An electron around a charged core in a spherical shell: local-energy bounds

In effective atomic units, H = −½∇² − 2/r acts in the 3D continuum region 1 < r < 2, with ψ = 0 on both walls. Bound E, the lowest level with ℓ = 2, from both sides. Levels are counted within that sector.

Bounds, including intermediate ones, are rounded outwards (lower ones down, upper ones up). Gaps and shortfalls come from the printed numbers.

Since −2/r ≥ −2, and the lowest level without it is at least 6.321, E ≥ 4.321. Removing the walls at r = 1 and 2 lowers every level, to the Coulomb level n = 2 + 1 = 3, so E ≥ −2²/(2·3²) ≥ −0.2223. A share 0.19 of the kinetic energy holds −2/r above its level n = 3, −(2/9)/0.19. The other 0.81 sees the empty cavity, whose lowest level exceeds 6.321, so E ≥ 0.81·6.321 − (2/9)/0.19 ≥ 3.950.

Put r = 1 + x and write the radial function as f(x)/r. On 0 < x < 1,
  Hf = [−(1 + 2x + x²)f″ + (2 − 4x)f]/(2 + 4x + 2x²).
The boundary conditions are f(0) = 0 and f(1) = 0. If f > 0 inside, E lies between the extremes of the local energy e = Hf/f (Barta). For e to stay finite, f needs f″(0) = 0 and f″(1) = 0.

Degree 4 allows:
  f = x(1 − x)(1 + x − x²) = x − 2x³ + x⁴,
  f′ = 1 − 6x² + 4x³,
  f″ = −12x + 12x²,
  (2 + 4x + 2x²)·Hf = 14x + 8x² − 16x³ − 2x⁴ − 4x⁵,
  e = (7 + 11x + 3x² + 2x³)/(1 + 3x + 2x² − x³ − x⁴).
Expand both polynomials in x^j(1 − x)^(4 − j):
j | numerator | denominator | ratio
0 | 7 | 1 | 7.00
1 | 39 | 7 | 5.57
2 | 78 | 17 | 4.59
3 | 69 | 16 | 4.31
4 | 23 | 4 | 5.75
The denominators are positive, so f has no other zero and e is a weighted mean of the ratios. Rows 3 and 0 prove 4.31 ≤ E ≤ 7.00.

Degree 8 does better:
  f = x(1 − x)(95 + 95x − 31x² − 93x³ + 16x⁴ + 26x⁵ − 8x⁶) = 95x − 126x³ − 62x⁴ + 109x⁵ + 10x⁶ − 34x⁷ + 8x⁸,
  f′ = 95 − 378x² − 248x³ + 545x⁴ + 60x⁵ − 238x⁶ + 64x⁷,
  f″ = −756x − 744x² + 2180x³ + 300x⁴ − 1428x⁵ + 448x⁶,
  (2 + 4x + 2x²)·Hf = 946x + 1876x² − 188x³ − 3536x⁴ − 886x⁵ + 1692x⁶ + 424x⁷ − 296x⁸ − 32x⁹,
  e = (473 + 1411x + 1317x² − 451x³ − 894x⁴ − 48x⁵ + 164x⁶ + 16x⁷)/(95 + 285x + 254x² − 60x³ − 201x⁴ − 35x⁵ + 60x⁶ + 10x⁷ − 8x⁸).
Expand both polynomials in x^j(1 − x)^(8 − j):
j | numerator | denominator | ratio
0 | 473 | 95 | 4.9789
1 | 5195 | 1045 | 4.9713
2 | 24438 | 4909 | 4.9782
3 | 63570 | 12769 | 4.9785
4 | 99101 | 19934 | 4.9715
5 | 94079 | 18936 | 4.9683
6 | 52776 | 10604 | 4.9770
7 | 15932 | 3200 | 4.9788
8 | 1988 | 400 | 4.9700
Rows 5 and 0, rounded outwards, prove 4.9682 ≤ E ≤ 4.9790.

The next level in the sector is Δ ≈ 14.9 higher. Polynomials fitted to flatten e about a numerical solution's energy, checked exactly, give:
degree | lower | upper | gap/Δ | seconds
6 | 4.948 | 5.002 | 0.0036 | 0.009
8 | 4.9731 | 4.9755 | 1.6e-4 | 0.01
10 | 4.974225 | 4.974296 | 4.8e-6 | 0.01
12 | 4.9742581 | 4.9742617 | 2.4e-7 | 0.02

At E ≈ 4.974 the eigenfunction's series begins x − 1.32x³ − 0.667x⁴ + 1.23x⁵, and f/95 begins x − 1.33x³ − 0.653x⁴ + 1.15x⁵. The printed f of degree 8 has ⟨r⟩ ≈ 1.504, against 1.504 for the eigenfunction (both uncertified). Its bounds are 7.2e-4 Δ apart, while its mean energy is only 1.3e-9 Δ above E (from unrounded values). The comparison bounds fall short of the best upper bound by 0.044 Δ (potential's minimum), 0.35 Δ (free atom) and 0.069 Δ (shared kinetic energy).

The sector's lowest level of H + g/r is concave in g, with slope ⟨1/r⟩. Local-energy bounds put it above 5.64849 at g = 1, above 4.29909 at g = −1 and below 4.97426 at g = 0. The two chords give 0.67423 ≤ ⟨1/r⟩ ≤ 0.67517.